Thermal correlation of the spin-½ XY antiferromagnet on the sawtooth chain at T = 5

The infinite sawtooth chain has sites A and B in each cell (x). The bonds are A–A(1), A–B, A–B(−1) and their translates, where a bare letter means cell 0. Each site has Pauli matrices X, Y, Z, and H is the sum of XᵢXⱼ + YᵢYⱼ over bonds. Bound ⟨X₁X₂⟩, where spin 1 is on A and spin 2 is on A(1), in any equilibrium state at temperature T = 5 that has all of H's symmetries.

Bounds are rounded outwards (lower ones down, upper ones up), unless marked "about". Gaps come from the printed numbers.

In equilibrium no local operator a can lower the free energy, which gives the energy–entropy balance ⟨a†[H,a]⟩/T ≥ ⟨a†a⟩ ln(⟨a†a⟩/⟨aa†⟩). The right side is convex, and so at least its tangent (1 + t)⟨a†a⟩ − c⟨aa†⟩ whenever c ≥ eᵗ.

Number the nearby sites 3 = A(−1), 4 = B, 5 = B(−1), 6 = A(2), 7 = B(1). Then [H, X₁] = −2iZ₁Y₂ − 2iZ₁Y₃ − 2iZ₁Y₄ − 2iZ₁Y₅ and [H, Z₁] = −2iY₁X₂ − 2iY₁X₃ + 2iX₁Y₂ + 2iX₁Y₃ − 2iY₁X₄ + 2iX₁Y₄ − 2iY₁X₅ + 2iX₁Y₅, and so on. Symmetry, with complex conjugation, reduces the averages needed below to m₁ = ⟨X₁X₂⟩, m₂ = ⟨Z₁Z₂⟩, m₃ = ⟨X₁X₄⟩, m₄ = ⟨X₂X₃⟩ and m₅ = ⟨X₂X₅⟩. Each inequality is scaled to whole numbers.

For a lower bound:
a = X₁X₂ + Y₁Y₂ − Z₁Z₂ has ⟨a†a⟩ = 3 + 4m₁ − 2m₂, ⟨aa†⟩ = 3 + 4m₁ − 2m₂ and ⟨a†[H,a]⟩ = −16m₁ − 48m₃ − 16m₄ − 16m₅, and with t = 0, c = 1 gives −m₁ − 3m₃ − m₄ − m₅ ≥ 0.
a = X₂ − X₁ − iY₁Z₂ + iZ₁Y₂ has ⟨a†a⟩ = 4 − 8m₁ − 4m₂, ⟨aa†⟩ = 4 + 4m₂ and ⟨a†[H,a]⟩ = 8 − 32m₁ − 8m₂ − 16m₃ + 16m₄ + 16m₅, and with t = 1, c = 11/4 gives 23 + 48m₁ + 87m₂ − 16m₃ + 16m₄ + 16m₅ ≥ 0.
a = Z₂ − iX₁Y₂ + iY₁X₂ − Z₁ has ⟨a†a⟩ = 4 − 8m₁ − 4m₂, ⟨aa†⟩ = 4 + 8m₁ − 4m₂ and ⟨a†[H,a]⟩ = 16 − 48m₁ − 16m₂ − 16m₃ + 16m₄ + 16m₅, and with t = 3/2, c = 9/2 gives 7 + 29m₁ − 7m₂ − 2m₃ + 2m₄ + 2m₅ ≥ 0.
The positive operator (1 + X₂X₄)(1 + X₁X₄) gives 1 + m₁ + 2m₃ ≥ 0.
Added with weights 40, 1, 12, 80, these make 187 + 436m₁ + 3m₂ ≥ 0. As no m exceeds 1 in size, m₁ ≥ −95/218, about −0.436.

For an upper bound:
a = X₁X₂ + Y₁Y₂ + Z₁Z₂ has ⟨a†a⟩ = 3 − 4m₁ − 2m₂, ⟨aa†⟩ = 3 − 4m₁ − 2m₂ and ⟨a†[H,a]⟩ = −16m₁ − 16m₃ + 16m₄ + 16m₅, and with t = 0, c = 1 gives −m₁ − m₃ + m₄ + m₅ ≥ 0.
a = X₂ − X₁ + iY₁Z₂ − iZ₁Y₂ has ⟨a†a⟩ = 4 + 4m₂, ⟨aa†⟩ = 4 − 8m₁ − 4m₂ and ⟨a†[H,a]⟩ = −8 − 16m₁ − 8m₂ − 32m₃, and with t = 1/4, c = 9/7 gives −51 − 472m₁ − 411m₂ − 224m₃ ≥ 0.
a = Z₂ + iX₁Y₂ − iY₁X₂ − Z₁ has ⟨a†a⟩ = 4 + 8m₁ − 4m₂, ⟨aa†⟩ = 4 − 8m₁ − 4m₂ and ⟨a†[H,a]⟩ = −16 − 48m₁ + 16m₂ − 48m₃ − 16m₄ − 16m₅, and with t = 1/2, c = 5/3 gives −19 − 262m₁ + 19m₂ − 72m₃ − 24m₄ − 24m₅ ≥ 0.
The positive operator (1 + X₂X₄)(1 + X₁X₄) gives 1 + m₁ + 2m₃ ≥ 0.
Added with weights 473, 1, 20, 1048, these make 617 − 5137m₁ − 31m₂ − 41m₃ − 7m₄ − 7m₅ ≥ 0. As no m exceeds 1 in size, m₁ ≤ 703/5137, about 0.137.

Imposing this for every a on k connected sites, at 12 equally spaced t up to ±1.375, with stationarity and positive density matrices on k + 1 sites, is a semidefinite program. Gaps are relative to the size of a 14-site cluster's uncertified −0.15.
k | shapes of k sites | unknown averages | m₁ ≥ | m₁ ≤ | gap | time
1 | 2 | 4 | −1.000 | 1.000 | 1333% | 0.2 s
2 | 2 | 10 | −0.402 | 0.008 | 273% | 0.1 s
3 | 4 | 67 | −0.262 | −0.062 | 133% | 1 s

At k = 3, the range is [−0.708, 0.708] without the balance inequalities, [−0.496, −0.025] with only the negative t, [−0.262, −0.054] with only the positive t, and [−0.270, −0.057] with four t up to ±1.125. Leaving out stationarity gives [−0.263, −0.062]. At other temperatures, with the t spaced to suit, it is [−0.055, −0.039] at T = 20, [−0.119, −0.060] at T = 10, [−0.506, −0.006] at T = 5/2 and [−0.668, 0.114] at T = 5/4.